# Turning a rounded numerical certificate into a proof: 6 electrons in 4 orbitals of thioformamide with its C–S bond stretched to 1.85 Å

Thioformamide (CH₃NS, SMILES NC=S), with its C–S bond stretched from 1.63 to 1.85 Å. It lies in the xy plane. We keep 6 electrons in 4 localized RHF/cc-pVDZ orbitals, and freeze the other 26. Filled in the mean field: 1 = σ(C–S), 2 = πz(C–S), 3 = p(S). Empty: 4 = σ*(C–S). Only the repulsion integrals that round to at least 20 millihartree in size are kept, and the mean field of the others is included in h.

H = Σ h_pq E_pq + ½ Σ (pq|rs) (E_pq E_rs − δ_qr E_ps), where E_pq = a†_p↑ a_q↑ + a†_p↓ a_q↓. It is defined by these rounded integrals, in units of 10 millihartree, with h_pq = h_qp and (pq|rs) = (qp|rs) = (rs|pq). Any others are zero.
h11 = −279, h22 = −224, h33 = −223, h44 = −208, h14 = 12
(11|11) = 63, (11|22) = 39, (11|33) = 37, (11|44) = 52, (22|22) = 41, (22|33) = 38, (22|44) = 39, (33|33) = 45, (33|44) = 39, (44|44) = 49
(12|12) = 3, (13|13) = 2, (14|14) = 13, (23|23) = 2, (24|24) = 2, (34|34) = 2
(11|14) = 7, (22|14) = −4, (33|14) = −6, (44|14) = 2
(13|34) = −2

Proved bounds are rounded outwards, and the gaps between them come from the printed numbers. Means, estimates and other approximate numbers below are rounded one at a time, so a list of them can miss its exact total in the last digit, and one that shows as zero may just be small.

Let E be the lowest energy of 6 electrons with total spin 0. A numerical solver can find a sum of squares that nearly equals H − L, but its output is inexact, so it proves nothing as it stands. The aim is to repair it while giving up as little of L as possible. We keep very few digits here, so that the cost of each step shows.

## A trial state

H is small enough to diagonalize numerically, so we use the ground state and its energy to choose a short trial state, allowing up to nine configurations and 30 determinants in all. For an upper bound, mix these configurations, where |↑22↓⟩ means a†_1↑ a†_2↑ a†_2↓ a†_3↑ a†_3↓ a†_4↓ acting on the vacuum, and so on:
φ1 = |2220⟩
φ2 = |0222⟩
φ3 = |↑22↓⟩ − |↓22↑⟩
φ4 = |2202⟩
The determinant |2220⟩ has the energy −2·279 − 2·224 − 2·223 + 63 + 41 + 45 + 4·39 + 4·37 + 4·38 − 2·3 − 2·2 − 2·2 = −861. By the Slater–Condon rules, the lower triangle of ⟨φi|H + 861|φj⟩ is
φ1: 0
φ2: 13, 138
φ3: 2, −8, 156
φ4: 2, 2, 4, 76
Take ψ = 50 φ1 − 5 φ2 − φ3 − φ4. Then ⟨ψ|H + 861|ψ⟩ = −3270 and ⟨ψ|ψ⟩ = 2528, so E ≤ −861 − 3270/2528 ≤ −862.29.

## The solver's answer

Let e_pqrs = E_pq E_rs − δ_qr E_ps, n_p = E_pp and T_pq = E_pq + E_qp, with numbers in place of subscripts, as in e1123, let N count the electrons, and let S² be the square of their total spin. P_pp = a_p↓ a_p↑ and P_pq = a_q↓ a_p↑ + a_p↓ a_q↑ remove singlet pairs. R_pq = (√2 a_q↑ a_p↑, a_q↓ a_p↑ + a_q↑ a_p↓, √2 a_q↓ a_p↓) removes a triplet pair. S_pq = ½ a_p† σ a_q, with σ the Pauli matrices, is a spin vector. Products of vectors are summed over their components. We give the solver a small penalty, refined over three runs, that favours using fewer operators. The solver says that H − L ≈ Σ G_XY X†Y + Z, with L = −862.34, where
Z = (N − 6)(−117.5 + 20.9 n1 + 21.7 n2 + 19.8 n3 + 22.2 n4 − 3.8 T14) + 7 S²
vanishes on the states in question. G should be positive semidefinite, which would make the first part a sum of squares. It has these blocks, shown by their lower triangles.

Block 1:
P11: 0.2
P22: 0, 0
P33: 0, 0, 0
P44: 1.6, 0.4, 0.4, 16.8
P14: 0.1, 0, 0, 1.2, 0.1

Block 2:
P11†: 31.2
P22†: 7.3, 8.2
P33†: 5.7, 10.9, 16.2
P44†: 3, 1.1, 1.2, 0.3
P14†: 7.4, −0.3, −2.2, 0.5, 2.6

Block 3:
R14†: 15.6

Block 4:
R34†: 0.3

Block 5:
n1: 0.2
E14: 2.5, 35.8
n2: 0, −0.3, 0
n3: −0.1, −1.6, 0, 0.1
E41: 0.2, 3.3, 0, −0.2, 0.3
n4: 0.1, 1.2, 0, −0.1, 0.1, 0

Block 6:
E12: 0.5
E21: −2.2, 9.5
E24: 0.2, −0.3, 9.8
E42: 0, 0, 0.2, 0

Block 7:
E13: 0.4
E31: −1.9, 8.4
E34: 0.1, −1.2, 8.7
E43: 0, 0, 0.2, 0

Block 8:
E23: 4.6
E32: −4.4, 4.2

Block 9:
S11: 0
S14: −0.7, 11.9
S22: 0, −0.6, 0
S33: −0.1, 1.9, −0.1, 0.3
S41: 0.1, −1.2, 0.1, −0.2, 0.1
S44: 0.2, −4, 0.2, −0.6, 0.4, 1.4

Block 10:
S24: 2.4
S42: −0.1, 0

## What is wrong with it

First, the identity isn't exact. To find the error ε = H − L − Z − Σ G X†Y, put everything in normal order, using
P_pr†P_qs = e_pqrs + e_psrq, halved for each P with two equal indices
R_pr†R_qs = e_pqrs − e_psrq
E_qp†E_rs = e_pqrs + δ_qr E_ps
S_qp†S_rs = ¾ δ_qr E_ps − ¼ e_pqrs − ½ e_psrq
The adjoints of P and R give the same two-electron terms, along with one-electron terms and constants from their commutators. An operator and its adjoint have the same mean in a real state, so we count them together. For example, here are a few coefficients in H, less those in Z and in each block that has them:
e1114: 14 + 7.6 − 0.2 − 14.8 − 5.4 − 0.9 = 0.3
e1444: 4 + 7.6 − 2.4 − 1 − 2.6 − 5.4 = 0.2
e2424: 2 − 0.4 − 1.1 − 0.4 − 0.15 = −0.05
e3333: 22.5 − 14.55 − 8.1 − 0.1 + 0.225 = −0.025
e4444: 24.5 − 16.95 − 8.4 − 0.15 + 1.05 = 0.05
Altogether,
ε = 0.84 − 0.125 E11 + 0.05 E14 + 0.25 E22 + 0.025 E33 − 0.225 E44 − 0.05 e1111 + 0.3 e1114 − 0.1 e1122 − 0.05 e1133 + 0.1 e1212 + 0.1 e1224 + 0.2 e1242 + 0.1 e1313 + 0.1 e1331 + 0.1 e1334 + 0.2 e1343 − 0.05 e1422 + 0.05 e1433 + 0.2 e1444 − 0.05 e2222 − 0.05 e2233 − 0.1 e2244 − 0.1 e2323 + 0.1 e2332 − 0.05 e2424 − 0.025 e3333 + 0.1 e3344 + 0.05 e4444

Second, an optimal G has eigenvalues at zero, and rounding pushes some of them below it. The blocks' lowest eigenvalues, rounded down and checked exactly, are −0.07, −0.087, 15.6, 0.3, −0.083, −0.012, −0.033, −0.005, −0.106 and −0.005.

## The crudest repair

The mean of each E is at most 2 in size, and that of each e at most 4. Adding up the sizes of the coefficients gives ε ≥ 0.84 − 2·0.675 − 4·2.325 = −9.81. A block whose lowest eigenvalue is −η is at least −η Σ X†X, and each X†X is at most its largest eigenvalue:
block 1: Σ X†X ≤ 1 + 1 + 1 + 1 + 2 = 6
block 2: Σ X†X ≤ 1 + 1 + 1 + 1 + 2 = 6
block 5: Σ X†X ≤ 4 + 2 + 4 + 4 + 2 + 4 = 20
block 6: Σ X†X ≤ 2 + 2 + 2 + 2 = 8
block 7: Σ X†X ≤ 2 + 2 + 2 + 2 = 8
block 8: Σ X†X ≤ 2 + 2 = 4
block 9: Σ X†X ≤ 0.75 + 1.5 + 0.75 + 0.75 + 1.5 + 0.75 = 6
block 10: Σ X†X ≤ 1.5 + 1.5 = 3
So E ≥ −862.34 − 9.81 − 6·0.07 − 6·0.087 − 20·0.083 − 8·0.012 − 8·0.033 − 4·0.005 − 6·0.106 − 3·0.005 = −875.783.

## Using the number of pairs

That allows every term of ε to be as bad as the limits of 2 and 4 permit, all at once, although its mean in ψ is only about −0.31. A better way is to treat ε like a Hamiltonian. For a fixed number of particles it is a constant plus a sum over pairs, with its one-particle part shared among each particle's partners. So it is at least that constant, plus the number of singlet pairs times the lowest singlet eigenvalue of that two-particle matrix, and the same for triplets. Here the electrons form 6 singlet and 9 triplet pairs, and the 2 holes 1 and 0. With the eigenvalues rounded down,
by electrons, ε ≥ 0.84 − 6·0.376 − 9·0.172 = −2.964
by holes, ε ≥ −0.66 + 0.276 = −0.384

The same method applies to the sum of the terms −η Σ X†X, whose mean in ψ is about −1.72. By electrons, it is at least −0.522 − 6·0.401 − 9·0.041 = −3.297. By holes, it is at least −1.748 − 0.121 = −1.869. So E ≥ −862.34 − 0.384 − 1.869 = −864.593.

## Letting the pair blocks absorb the errors

An error only matters in the directions where G is nearly zero. Elsewhere G can absorb it for nothing. The blocks of P and R are themselves a two-particle matrix for electrons, and those of their adjoints are one for holes. So add ε, and the terms −η Σ X†X of all the other blocks, to one of these before taking its lowest eigenvalues.
With block 1, by electrons, the sum is at least 0.318 − 6·0.506 − 9·0.192 = −4.446.
With blocks 2, 3 and 4, by holes, the sum is at least −2.408 + 0.417 = −1.991.
So E ≥ −862.34 − 1.991 = −864.331.
We try the remaining repairs only by holes.

## Raising only the cheap diagonal entries

Adding η to every diagonal entry of a block costs η times the mean of Σ X†X. It may be cheaper to raise only the entries that its negative directions need, and among those to prefer an X†X with a small mean in ψ.
In block 1 the means are about 0.99, 1.00, 1.00, 0.01 and 0.00. Adding 0.04 for P11, 0.07 for P22, 0.07 for P33 and 0.19 for P14 makes it positive.
In block 5 the means are about 3.96, 0.02, 4.00, 4.00, 1.98 and 0.04. Adding 0.02 for n1, 0.04 for n2, 0.01 for n3, 0.13 for E41 and 0.29 for n4 makes it positive.
In block 6 the means are about 0.02, 0.00, 0.00 and 1.98. Adding 0.03 for E12 and 0.01 for E42 makes it positive.
In block 7 the means are about 0.02, 0.00, 0.00 and 1.98. Adding 0.05 for E13 and 0.01 for E43 makes it positive.
In block 8 the means are about 0.00 and 0.00. Adding 0.01 for E32 makes it positive.
In block 9 the means are about 0.00, 0.01, 0.00, 0.00, 1.48 and 0.00. Adding 0.23 for S11, 0.2 for S22, 0.08 for S33, 0.05 for S41 and 0.01 for S44 makes it positive.
In block 10 the means are about 0.00 and 1.48. Adding 0.01 for S42 makes it positive.
With these in place of the terms in η, the sum by holes is at least −2.66 + 0.785 = −1.875. So E ≥ −862.34 − 1.875 = −864.215.

## Writing out the squares instead

Another way to make a block positive is to write it as explicit squares. Complete the square on its largest diagonal entry, round the coefficients, and repeat until only rounding errors are left. Squares are positive however they are rounded, and what is left of the block joins ε.
block 1: 16.8|P44 + 0.1 P11 + 0.02 P22 + 0.02 P33 + 0.07 P14|²
block 5: 35.8|E14 + 0.07 n1 − 0.01 n2 − 0.04 n3 + 0.09 E41 + 0.03 n4|²
block 6: 9.8|E24 + 0.02 E12 − 0.03 E21 + 0.02 E42|² + 9.49|E21 − 0.23 E12|²
block 7: 8.7|E34 + 0.01 E13 − 0.14 E31 + 0.02 E43|² + 8.23|E31 − 0.23 E13|²
block 8: 4.6|E23 − 0.96 E32|²
block 9: 11.9|S14 − 0.06 S11 − 0.05 S22 + 0.16 S33 − 0.1 S41 − 0.34 S44|²
block 10: 2.4|S24 − 0.04 S42|²
With no terms in η, the sum by holes is then at least −0.56408 + 0.29 = −0.27408. So E ≥ −862.34 − 0.27408 = −862.61408.

## What each repair costs

| repair | loss from L, in millihartree |
| --- | --- |
| adding up the sizes | 134 |
| counting pairs | 22.5 |
| absorbing the errors | 19.9 |
| raising only the cheap entries | 18.8 |
| writing out the squares | 2.74 |

## Result

So, rounding outwards, −862.62 ≤ E ≤ −862.29 is proved for this Hamiltonian. The window is 0.33 wide (about 3.3 millihartree). Diagonalizing in floating point gives E ≈ −862.34, which isn't part of the proof.

# The same method for one C–S σ bond and two lone pairs of thioformamide with its C–S bond stretched to 2.60 Å

Thioformamide (CH₃NS, SMILES NC=S), with its C–S bond stretched from 1.63 to 2.60 Å. It lies in the xy plane. We keep 6 electrons in 4 localized RHF/cc-pVDZ orbitals, and freeze the other 26. Filled in the mean field: 1 = σ(C–S), 2 = pz(S), 3 = p(S). Empty: 4 = σ*(C–S). Only the repulsion integrals that round to at least 20 millihartree in size are kept, and the mean field of the others is included in h.

H = Σ h_pq E_pq + ½ Σ (pq|rs) (E_pq E_rs − δ_qr E_ps), where E_pq = a†_p↑ a_q↑ + a†_p↓ a_q↓. It is defined by these rounded integrals, in units of 10 millihartree, with h_pq = h_qp and (pq|rs) = (qp|rs) = (rs|pq). Any others are zero.
h11 = −209, h22 = −209, h33 = −209, h44 = −206, h14 = 15
(11|11) = 57, (11|22) = 26, (11|33) = 26, (11|44) = 35, (22|22) = 46, (22|33) = 41, (22|44) = 39, (33|33) = 46, (33|44) = 39, (44|44) = 44
(14|14) = 8, (23|23) = 3, (24|24) = 2, (34|34) = 2
(11|14) = 11, (22|14) = −6, (33|14) = −7, (44|14) = −4

Let E be the lowest energy of 6 electrons with total spin 0.

## A trial state

H is small enough to diagonalize numerically, so we use the ground state and its energy to choose a short trial state, allowing up to nine configurations and 30 determinants in all. For an upper bound, mix these configurations, where |↑22↓⟩ means a†_1↑ a†_2↑ a†_2↓ a†_3↑ a†_3↓ a†_4↓ acting on the vacuum, and so on:
φ1 = |2220⟩
φ2 = |0222⟩
φ3 = |2202⟩ + |2022⟩
φ4 = |↑22↓⟩ − |↓22↑⟩
The determinant |2220⟩ has the energy −2·209 − 2·209 − 2·209 + 57 + 46 + 46 + 4·26 + 4·26 + 4·41 − 2·3 = −739. By the Slater–Condon rules, the lower triangle of ⟨φi|H + 739|φj⟩ is
φ1: 0
φ2: 8, 89
φ3: 4, 0, 42
φ4: 0, −30, 0, 74
Take ψ = 50 φ1 − 5 φ2 − 5 φ3 − 2 φ4. Then ⟨ψ|H + 739|ψ⟩ = −3029 and ⟨ψ|ψ⟩ = 2583, so E ≤ −739 − 3029/2583 ≤ −740.17.

## The solver's answer

The solver says that H − L ≈ Σ G_XY X†Y + Z, with L = −740.18, where
Z = (N − 6)(−108.2 + 10.4 n1 + 19.4 n2 + 19.8 n3 + 19.8 n4 − 5.2 T14) − 2.5 S²
vanishes on the states in question. G should be positive semidefinite, which would make the first part a sum of squares. It has these blocks, shown by their lower triangles.

Block 1:
P11†: 32.5
P22†: 7.5, 3.5
P33†: 8.2, 3, 2.8
P44†: 3.5, 1.2, 1.1, 0.5
P14†: 15.5, 1.5, 2.7, 1.2, 9.7

Block 2:
P23†: 0.6

Block 3:
R12†: 0
R24†: −0.1, 0.3

Block 4:
R14†: 4.8

Block 5:
n1: 0
E14: 0.3, 6
n2: 0, 0.1, 0
n3: 0, −0.1, 0, 0
E41: 0, 0.6, 0, 0, 0.1
n4: 0, −0.2, 0, 0, 0, 0

Block 6:
E12: 0
E21: 0, 0
E24: −0.1, 0.1, 0.7
E42: 0, 0, 0.1, 0

Block 7:
E13: 0.1
E31: −0.1, 0.1
E34: −0.2, 0.2, 0.4

Block 8:
S11: 0
S14: −0.6, 21.7
S22: 0, −1.4, 0.1
S33: 0.1, −1.9, 0.1, 0.2
S41: 0.1, −2.2, 0.1, 0.2, 0.2
S44: 0, −0.4, 0, 0, 0, 0

Block 9:
S12: 4.2
S21: 5, 5.9
S24: 2.4, 2.9, 3.6
S42: −0.4, −0.5, −0.4, 0.1

Block 10:
S13: 4.5
S31: 5.3, 6.4
S34: 4, 4.8, 3.8
S43: −0.5, −0.6, −0.5, 0.1

## What is wrong with it

First, the identity isn't exact.
For example, here are a few coefficients in H, less those in Z and in each block that has them:
e1114: 22 + 10.4 − 31 − 0.6 − 0.75 = 0.05
e1422: −12 + 10.4 − 0.2 − 0.2 − 0.65 + 2.5 = −0.15
e1433: −14 + 10.4 + 0.2 − 0.85 + 4.3 = 0.05
e1441: 8 − 2.5 − 9.7 + 4.8 − 6.1 + 5.475 = −0.025
e2442: 2 − 2.5 + 0.3 − 0.7 + 0.925 = 0.025
Altogether,
ε = 0.48 + 0.1 E11 + 0.15 E14 − 0.225 E22 − 0.225 E33 − 0.35 E44 − 0.025 e1111 + 0.05 e1114 + 0.05 e1133 + 0.025 e1221 − 0.05 e1224 + 0.05 e1242 − 0.05 e1313 + 0.125 e1331 + 0.05 e1334 + 0.1 e1343 − 0.15 e1422 + 0.05 e1433 − 0.025 e1441 − 0.2 e1444 + 0.05 e2222 + 0.1 e2244 + 0.025 e2442 + 0.075 e3333 + 0.1 e3344 + 0.15 e3434 + 0.075 e3443 + 0.075 e4444

Second, an optimal G has eigenvalues at zero, and rounding pushes some of them below it. The blocks' lowest eigenvalues, rounded down and checked exactly, are −0.055, 0.6, −0.031, 4.8, −0.043, −0.041, 0, −0.09, −0.026 and 0.028.

## The crudest repair

Adding up the sizes of the coefficients gives ε ≥ 0.48 − 2·1.05 − 4·1.65 = −8.22. A block whose lowest eigenvalue is −η is at least −η Σ X†X, and each X†X is at most its largest eigenvalue:
block 1: Σ X†X ≤ 1 + 1 + 1 + 1 + 2 = 6
block 3: Σ X†X ≤ 6 + 6 = 12
block 5: Σ X†X ≤ 4 + 2 + 4 + 4 + 2 + 4 = 20
block 6: Σ X†X ≤ 2 + 2 + 2 + 2 = 8
block 8: Σ X†X ≤ 0.75 + 1.5 + 0.75 + 0.75 + 1.5 + 0.75 = 6
block 9: Σ X†X ≤ 1.5 + 1.5 + 1.5 + 1.5 = 6
So E ≥ −740.18 − 8.22 − 6·0.055 − 12·0.031 − 20·0.043 − 8·0.041 − 6·0.09 − 6·0.026 = −750.986.

## Using the number of pairs

That allows every term of ε to be as bad as the limits of 2 and 4 permit, all at once, although its mean in ψ is only about −0.15. A better way is to treat ε like a Hamiltonian. Here the electrons form 6 singlet and 9 triplet pairs, and the 2 holes 1 and 0. With the eigenvalues rounded down,
by electrons, ε ≥ 0.48 − 6·0.253 − 9·0.111 = −2.037
by holes, ε ≥ −0.02 − 0.342 = −0.362

The same method applies to the sum of the terms −η Σ X†X, whose mean in ψ is about −0.91. By electrons, it is at least −0.702 − 6·0.093 − 9·0.027 = −1.503. By holes, it is at least −0.688 − 0.28 = −0.968. So E ≥ −740.18 − 0.362 − 0.968 = −741.51.

## Letting the pair blocks absorb the errors

The blocks of P and R are themselves a two-particle matrix for electrons, and those of their adjoints are one for holes. So add ε, and the terms −η Σ X†X of all the other blocks, to one of these before taking its lowest eigenvalues.
With blocks 1, 2, 3 and 4, by holes, the sum is at least −0.708 − 0.317 = −1.025.
So E ≥ −740.18 − 1.025 = −741.205.

## Raising only the cheap diagonal entries

In block 5 the means are about 3.95, 0.03, 3.96, 3.96, 1.94 and 0.12. Adding 0.05 for n1, 0.02 for n2, 0.02 for n3, 0.04 for E41 and 0.13 for n4 makes it positive.
In block 6 the means are about 0.02, 0.02, 0.02 and 1.94. Adding 0.08 for E12, 0.08 for E21 and 0.03 for E42 makes it positive.
In block 8 the means are about 0.00, 0.01, 0.00, 0.00, 1.45 and 0.00. Adding 0.15 for S11, 0.14 for S22, 0.05 for S33, 0.06 for S41 and 0.19 for S44 makes it positive.
In block 9 the means are about 0.02, 0.01, 0.01 and 1.45. Adding 0.05 for S12 makes it positive.
With these in place of the terms in η, the sum by holes is at least −0.9 − 0.353 = −1.253. So E ≥ −740.18 − 1.253 = −741.433.

## Writing out the squares instead

block 5: 6|E14 + 0.05 n1 + 0.02 n2 − 0.02 n3 + 0.1 E41 − 0.03 n4|²
block 6: 0.7|E24 − 0.14 E12 + 0.14 E21 + 0.14 E42|²
block 8: 21.7|S14 − 0.03 S11 − 0.06 S22 − 0.09 S33 − 0.1 S41 − 0.02 S44|²
block 9: 5.9|S21 + 0.85 S12 + 0.49 S24 − 0.08 S42|² + 2.18|S24 − 0.03 S12 − 0.08 S42|²
With no terms in η, the sum by holes is then at least −0.0296 − 0.206 = −0.2356. So E ≥ −740.18 − 0.2356 = −740.4156.

## What each repair costs

| repair | loss from L, in millihartree |
| --- | --- |
| adding up the sizes | 108 |
| counting pairs | 13.3 |
| absorbing the errors | 10.2 |
| raising only the cheap entries | 12.5 |
| writing out the squares | 2.36 |

## Result

So, rounding outwards, −740.42 ≤ E ≤ −740.17 is proved for this Hamiltonian. The window is 0.25 wide (about 2.5 millihartree). Diagonalizing in floating point gives E ≈ −740.18, which isn't part of the proof.

# The same method for one empty orbital and three lone pairs of thioformamide with its C–S bond stretched to 3.75 Å

Thioformamide (CH₃NS, SMILES NC=S), with its C–S bond stretched from 1.63 to 3.75 Å. It lies in the xy plane. We keep 6 electrons in 4 localized RHF/cc-pVDZ orbitals, and freeze the other 26. Filled in the mean field: 1 = sp(C), 2 = pz(S), 3 = p(S). Empty: 4 = p′(S). Only the repulsion integrals that round to at least 20 millihartree in size are kept, and the mean field of the others is included in h.

H = Σ h_pq E_pq + ½ Σ (pq|rs) (E_pq E_rs − δ_qr E_ps), where E_pq = a†_p↑ a_q↑ + a†_p↓ a_q↓. It is defined by these rounded integrals, in units of 10 millihartree, with h_pq = h_qp and (pq|rs) = (qp|rs) = (rs|pq). Any others are zero.
h11 = −167, h22 = −198, h33 = −198, h44 = −201, h14 = 5
(11|11) = 61, (11|22) = 16, (11|33) = 16, (11|44) = 18, (22|22) = 47, (22|33) = 42, (22|44) = 42, (33|33) = 47, (33|44) = 42, (44|44) = 47
(23|23) = 3, (24|24) = 3, (34|34) = 3
(11|14) = 6, (22|14) = −3, (33|14) = −3, (44|14) = −3

Let E be the lowest energy of 6 electrons with total spin 1.

## A trial state

H is small enough to diagonalize numerically, so we use the ground state and its energy to choose a short trial state, allowing up to nine configurations and 30 determinants in all. For an upper bound, mix these configurations, where |22↑↑⟩ means a†_1↑ a†_1↓ a†_2↑ a†_2↓ a†_3↑ a†_4↑ acting on the vacuum, and so on:
φ1 = |22↑↑⟩
φ2 = |↑2↑2⟩
The determinant |22↑↑⟩ has the energy −2·167 − 2·198 − 198 − 201 + 61 + 47 + 4·16 + 2·16 + 2·18 + 2·42 + 2·42 + 42 − 3 − 3 − 3 = −688. By the Slater–Condon rules, the lower triangle of ⟨φi|H + 688|φj⟩ is
φ1: 0
φ2: −1, 27
Take ψ = 20 φ1 + φ2. Then ⟨ψ|H + 688|ψ⟩ = −13 and ⟨ψ|ψ⟩ = 401, so E ≤ −688 − 13/401 ≤ −688.03.

## The solver's answer

The solver says that H − L ≈ Σ G_XY X†Y + Z, with L = −688.04, where
Z = (N − 6)(−98.3 + 4.2 n1 + 17.8 n2 + 17.8 n3 + 18 n4 − 1.7 T14) − 2.1(S² − 2)
vanishes on the states in question. G should be positive semidefinite, which would make the first part a sum of squares. It has these blocks, shown by their lower triangles.

Block 1:
P11†: 31.3
P22†: 0, 3.9
P33†: 0, 3, 3.9
P44†: −0.3, 3, 3, 2.6
P14†: 4.7, 0.1, 0.1, 0.1, 0.7

Block 2:
P12†: 0
P24†: 0.1, 0.5

Block 3:
P13†: 0
P34†: 0.1, 0.5

Block 4:
P23†: 0.9

Block 5:
R12†: 2.1
R24†: −0.1, 0

Block 6:
R13†: 2.1
R34†: −0.1, 0

Block 7:
R14†: 3.6

Block 8:
n1: 9.1
E14: 2.4, 0.8
n2: −4.5, −1.2, 2.3
n3: −4.5, −1.2, 2.3, 2.3
E41: 0.5, 0.1, −0.3, −0.3, 0
n4: −4.8, −1.1, 2.3, 2.3, −0.3, 2.6

Block 9:
E12: 0
E24: −0.1, 0.4

Block 10:
E13: 0
E34: −0.1, 0.4

## What is wrong with it

First, the identity isn't exact.
For example, here are a few coefficients in H, less those in Z and in each block that has them:
e1111: 30.5 − 5.775 − 15.65 − 9.1 = −0.025
e1114: 12 + 3.4 − 9.4 − 5.8 = 0.2
e1144: 18 − 23.25 − 0.7 − 3.6 + 9.6 = 0.05
e3333: 23.5 − 19.375 − 1.95 − 2.3 = −0.125
e4444: 23.5 − 19.575 − 1.3 − 2.6 = 0.025
Altogether,
ε = 0.34 + 0.175 E11 + 0.175 E22 + 0.175 E33 − 0.225 E44 − 0.025 e1111 + 0.2 e1114 − 0.15 e1122 − 0.15 e1133 + 0.05 e1144 + 0.1 e1414 − 0.125 e2222 − 0.15 e2233 + 0.05 e2244 − 0.125 e3333 + 0.05 e3344 + 0.025 e4444

Second, an optimal G has eigenvalues at zero, and rounding pushes some of them below it. The blocks' lowest eigenvalues, rounded down and checked exactly, are −0.058, −0.02, −0.02, 0.9, −0.005, −0.005, 3.6, −0.079, −0.024 and −0.024.

## The crudest repair

Adding up the sizes of the coefficients gives ε ≥ 0.34 − 2·0.75 − 4·1.2 = −5.96. A block whose lowest eigenvalue is −η is at least −η Σ X†X, and each X†X is at most its largest eigenvalue:
block 1: Σ X†X ≤ 1 + 1 + 1 + 1 + 2 = 6
block 2: Σ X†X ≤ 2 + 2 = 4
block 3: Σ X†X ≤ 2 + 2 = 4
block 5: Σ X†X ≤ 6 + 6 = 12
block 6: Σ X†X ≤ 6 + 6 = 12
block 8: Σ X†X ≤ 4 + 2 + 4 + 4 + 2 + 4 = 20
block 9: Σ X†X ≤ 2 + 2 = 4
block 10: Σ X†X ≤ 2 + 2 = 4
So E ≥ −688.04 − 5.96 − 6·0.058 − 4·0.02 − 4·0.02 − 12·0.005 − 12·0.005 − 20·0.079 − 4·0.024 − 4·0.024 = −696.4.

## Using the number of pairs

That allows every term of ε to be as bad as the limits of 2 and 4 permit, all at once, although its mean in ψ is only about −0.25. A better way is to treat ε like a Hamiltonian. Here the electrons form 5 singlet and 10 triplet pairs, and the 2 holes 0 and 1. With the eigenvalues rounded down,
by electrons, ε ≥ 0.34 − 5·0.18 − 10·0.08 = −1.36
by holes, ε ≥ −0.76 + 0.3 = −0.46

The same method applies to the sum of the terms −η Σ X†X, whose mean in ψ is about −0.88. By electrons, it is at least −0.628 − 5·0.273 + 10·0.01 = −1.893. By holes, it is at least −1.264 + 0.337 = −0.927. So E ≥ −688.04 − 0.46 − 0.927 = −689.427.

## Letting the pair blocks absorb the errors

The blocks of P and R are themselves a two-particle matrix for electrons, and those of their adjoints are one for holes. So add ε, and the terms −η Σ X†X of all the other blocks, to one of these before taking its lowest eigenvalues.
With blocks 1, 2, 3, 4, 5, 6 and 7, by holes, the sum is at least −2.024 + 0.892 = −1.132.
So E ≥ −688.04 − 1.132 = −689.172.

## Raising only the cheap diagonal entries

In block 8 the means are about 3.99, 0.00, 4.00, 1.00, 1.00 and 1.01. Adding 0.15 for E14, 0.14 for E41 and 0.15 for n4 makes it positive.
In block 9 the means are about 0.00 and 0.00. Adding 0.03 for E12 makes it positive.
In block 10 the means are about 0.00 and 0.00. Adding 0.03 for E13 makes it positive.
With these in place of the terms in η, the sum by holes is at least −1.36 + 0.807 = −0.553. So E ≥ −688.04 − 0.553 = −688.593.

## Writing out the squares instead

block 8: 9.1|n1 + 0.26 E14 − 0.49 n2 − 0.49 n3 + 0.05 E41 − 0.53 n4|² + 0.18|E14 − 0.22 n2 − 0.22 n3 − 0.1 E41 + 0.83 n4|²
block 9: 0.4|E24 − 0.25 E12|²
block 10: 0.4|E34 − 0.25 E13|²
With no terms in η, the sum by holes is then at least −0.337152 + 0.294 = −0.043152. So E ≥ −688.04 − 0.043152 = −688.083152.

## What each repair costs

| repair | loss from L, in millihartree |
| --- | --- |
| adding up the sizes | 83.6 |
| counting pairs | 13.9 |
| absorbing the errors | 11.3 |
| raising only the cheap entries | 5.53 |
| writing out the squares | 0.432 |

## Result

So, rounding outwards, −688.09 ≤ E ≤ −688.03 is proved for this Hamiltonian. The window is 0.06 wide (about 0.60 millihartree). Diagonalizing in floating point gives E ≈ −688.04, which isn't part of the proof.